Spectral gap of a quantum graph with eight vertices and twelve wires

The wires are AB, AD, BC, BF, CH, DG, EF of length 1; AE, AG, BE, CD, FG of length 2. The Hamiltonian is −d²/dx², with ψ continuous and outgoing slopes that add up to zero at each vertex, so λ₁ = 0. Bound the gap λ₂. Does deleting a wire raise it or lower it?

Bounds are rounded outwards (lower ones down, upper ones up). Percentages and ratios come from the printed bounds.

Cutting CH disconnects the graph, so rearrangement compares it only with an interval of the same length 17 (Nicaise): λ₂ ≥ π²/289 ≥ 0.0341.

From above, take ψ linear on each wire, with A = −1, B = 0, C = 5, D = 1, E = −3, F = −2, G = −1, H = 7.

wire | ℓ | ∫ψ′² | ∫ψ | ∫ψ²
AB | 1 | 1 | −1/2 | 1/3
AD | 1 | 4 | 0 | 1/3
AE | 2 | 2 | −4 | 26/3
AG | 2 | 0 | −2 | 2
BC | 1 | 25 | 5/2 | 25/3
BE | 2 | 9/2 | −3 | 6
BF | 1 | 4 | −1 | 4/3
CD | 2 | 8 | 6 | 62/3
CH | 1 | 4 | 6 | 109/3
DG | 1 | 4 | 0 | 1/3
EF | 1 | 1 | −5/2 | 19/3
FG | 2 | 1/2 | −3 | 14/3
all | 17 | 58 | −3/2 | 286/3

With its mean removed, λ₂ ≤ 58/(286/3 − (−3/2)²/17) = 11832/19421 ≤ 0.6093.

On all such functions, ∫ψ′² − 0.6∫ψ² has the diagonal (1.8, 2.5, 1.7, 1.7, 1, 1.7, 1, 0.8) and the off-diagonals −1.1 for ℓ = 1 and −0.7 for ℓ = 2. Of its pivots 1.80, 1.83, 1.04, −0.395, 5.79, 2.91, 0.660, 0.013, one is negative, so these functions' gap exceeds 0.6. The rest of a general ψ vanishes at the vertices, adds its energy without a cross term, and costs at least π²/4. By Cauchy–Schwarz, 1/λ₂ ≤ 1/0.6 + 4/π², so λ₂ ≥ 0.4826. Dividing the wires into equal elements, the same two arguments give:

length | nodes | lower | upper | width/upper | time
1 | 13 | 0.538 | 0.570 | 5.6% | 1 ms
1/2 | 30 | 0.5430 | 0.5507 | 1.4% | 2 ms
1/4 | 64 | 0.5440 | 0.5460 | 0.37% | 3 ms
1/8 | 132 | 0.54433 | 0.54481 | 0.088% | 10 ms

On a wire of length ℓ, a solution of energy k² is fixed by its end values, which allows an exact count. The number of levels below k² is Σ⌊kℓ/π⌋ plus the number of negative Gaussian pivots of the vertex matrix with diagonal Σ cot kℓ and off-diagonals −1/sin kℓ.

Here every kℓ is below π, so only the pivots count.

k | pivots, A to H | count
0.73784 | 2.39, 2.47, 1.40, −0.714, 6.69, 3.63, 0.783, 4.1×10⁻⁵ | 1
0.73785 | 2.39, 2.47, 1.40, −0.714, 6.69, 3.63, 0.783, −1.0×10⁻⁵ | 2

The count alone gives 0.544407 ≤ λ₂ ≤ 0.544423, and its lower bound is 16 times the first one.

Deleting a wire removes both a connection and some length. The same count is repeated for each wire that lies on a loop.

deleted | trial ψ at its vertices | new λ₂ ≥ | new λ₂ ≤ | change of midpoint
BC | 0, 5 | 0.21609 | 0.21610 | −60%
CD | 5, 1 | 0.42391 | 0.42392 | −22%
BE | 0, −3 | 0.51813 | 0.51814 | −4.8%
AD | −1, 1 | 0.43975 | 0.43976 | −19%
AE | −1, −3 | 0.51370 | 0.51371 | −5.6%
BF | 0, −2 | 0.43984 | 0.43985 | −19%
DG | 1, −1 | 0.42178 | 0.42179 | −23%
AB | −1, 0 | 0.42689 | 0.42690 | −22%
EF | −3, −2 | 0.52480 | 0.52481 | −3.6%
FG | −2, −1 | 0.45233 | 0.45234 | −17%
AG | −1, −1 | 0.54621 | 0.54622 | +0.33%

Among these, the largest rise is 0.33%, for AG, and the largest fall is 60%, for BC.